Three electrons in a row of four wells, in one dimension

Three electrons (ħ = m = 1) move in the continuum on the whole line, in the potential v(x) = −7/cosh²((x + 3.75)/0.75) − 6/cosh²((x + 1.25)/0.75) − 6/cosh²((x − 1.25)/0.75) − 6.5/cosh²((x − 3.75)/0.75). They have the softened Coulomb repulsion w(r) = 1/√(r² + 1). E is the lowest doublet, and E′ the lowest quartet.

Bounds, including those on v, orbital energies and Onsager's cost, are rounded outwards (lower ones down, upper ones up). Gaps and the percentage recovered come from the printed numbers.

Cutting the line at ±7 with Neumann conditions can only lower E, and v ≥ −0.005 outside. With one, two or three electrons out there, their repulsion dropped and the rest bounded as below, the energy is at least −9.393 − 0.005 = −9.398, −4.967 − 2 × 0.005 = −4.977 or −3 × 0.005 = −0.015. So a lower bound for |x| < 7 holds on the whole line, up to −9.398.

Inside the cuts, orbitals 1 to 4 have energies of at least −4.967, −4.561, −4.253, −4.169. Dropping w gives E ≥ −2 × 4.967 − 4.561 = −14.495.

Onsager: w is positive definite, so the three electrons with countercharges 1.5, 0.2, 0.3 and 1 at −3.75, −1.25, 1.25 and 3.75 have energy ≥ 0, self-terms included. In place of their repulsion, v gains 1.5w(|x + 3.75|) + 0.2w(|x + 1.25|) + 0.3w(|x − 1.25|) + w(|x − 3.75|), at a cost of ½(3 + 1.5² + 0.2² + 0.3² + 1²)w(0) + 0.66w(2.5) + 0.65w(5) + 1.5w(7.5) ≤ 3.761. The new levels inside the cuts give E ≥ −2 × 3.298 − 3.283 − 3.761 = −13.640, recovering 74% of w's effect (about 1.16).

A preliminary trial state gives E ≤ −13.33. Bazley's inequality w ≥ P[P(w + c)⁻¹P]⁻¹P − c holds for any projection P and shift c > 0. If P keeps the orbital products with energy under the cutoff −13.33 + 3c, all others stay at or above −13.33, and a finite matrix gives the bound. Projected singly, the pairs in the orbitals (1,1,2), even or odd under exchange, would trade means for harmonic means:
pair | number | ⟨w⟩ | 1/⟨1/(w + 0.5)⟩ − 0.5
(1,1) even | 1 | 0.898 | 0.887
(1,2) odd | 1.5 | 0.135 − 5×10⁻⁷ ≈ 0.135 | 0.134
(1,2) even | 0.5 | 0.135 + 5×10⁻⁷ ≈ 0.135 | 0.134
First order is about −14.495 + 0.898 + 1.5 × 0.135 + 0.5 × 0.135 ≈ −13.327. The cutoff −11.83 keeps 21 doublets and gives −13.339. The best trial state's main configurations in the first eight orbitals have these uncertified weights.
orbitals | energy | in that matrix's lowest state | in the best trial state
(1,1,2) | −2 × 4.967 − 4.561 = −14.495 | 0.9892 | 0.9878
(1,2,3) | −4.967 − 4.561 − 4.253 = −13.781 | 0.0068 | 0.0075
(1,2,4) | −4.967 − 4.561 − 4.169 = −13.697 | 0.0029 | 0.0032
(1,1,3) | −2 × 4.967 − 4.253 = −14.187 | 0.0007 | 0.0007
(1,1,4) | −2 × 4.967 − 4.169 = −14.103 | 0.0003 | 0.0003
all others | – | 0.0001 | 0.0005

Rayleigh–Ritz with walls at ±7 gives upper bounds, and gaps are relative to w's effect, 1.16.
c | cutoff | Neumann states | lower | upper | gap | time
0.5 | −11.83 | 21 | −13.3386 | −13.3294 | 0.79% | 30 ms
1 | −10.33 | 58 | −13.3356 | −13.3298 | 0.50% | 30 ms
2 | −7.33 | 203 | −13.3322 | −13.3311 | 0.095% | 60 ms
3 | −4.33 | 495 | −13.33157 | −13.33127 | 0.026% | 0.13 s
5 | 1.67 | 1542 | −13.331386 | −13.331348 | 0.0033% | 1.5 s
At the fixed cutoff −4.33, c = 0.15 gives −13.33263, c = 1.5 gives −13.33176, c = 3 gives −13.33157 and c = 3.3 gives only the omitted states' −4.33 − 3 × 3.3 = −14.23. Altogether −13.331386 ≤ E ≤ −13.331348.

The same method encloses the other state.
state | bound without w (inside the cuts) | main orbitals and weight | lower | upper | minus E
lowest quartet | −13.781 | (1,2,3), over 99% | −13.0609762 | −13.0609703 | [0.2703718, 0.2704157]

Other repulsions give:
w | E | E′ − E
0.1/√(r² + 1) | [−14.37600, −14.37598] | [0.66946, 0.66949]
0.25/√(r² + 1) | [−14.20118, −14.20113] | [0.60251, 0.60258]
0.5/√(r² + 1) | [−13.91032, −13.91020] | [0.49113, 0.49127]
1.5/√(r² + 1) | [−12.77128, −12.77096] | [0.06685, 0.06719]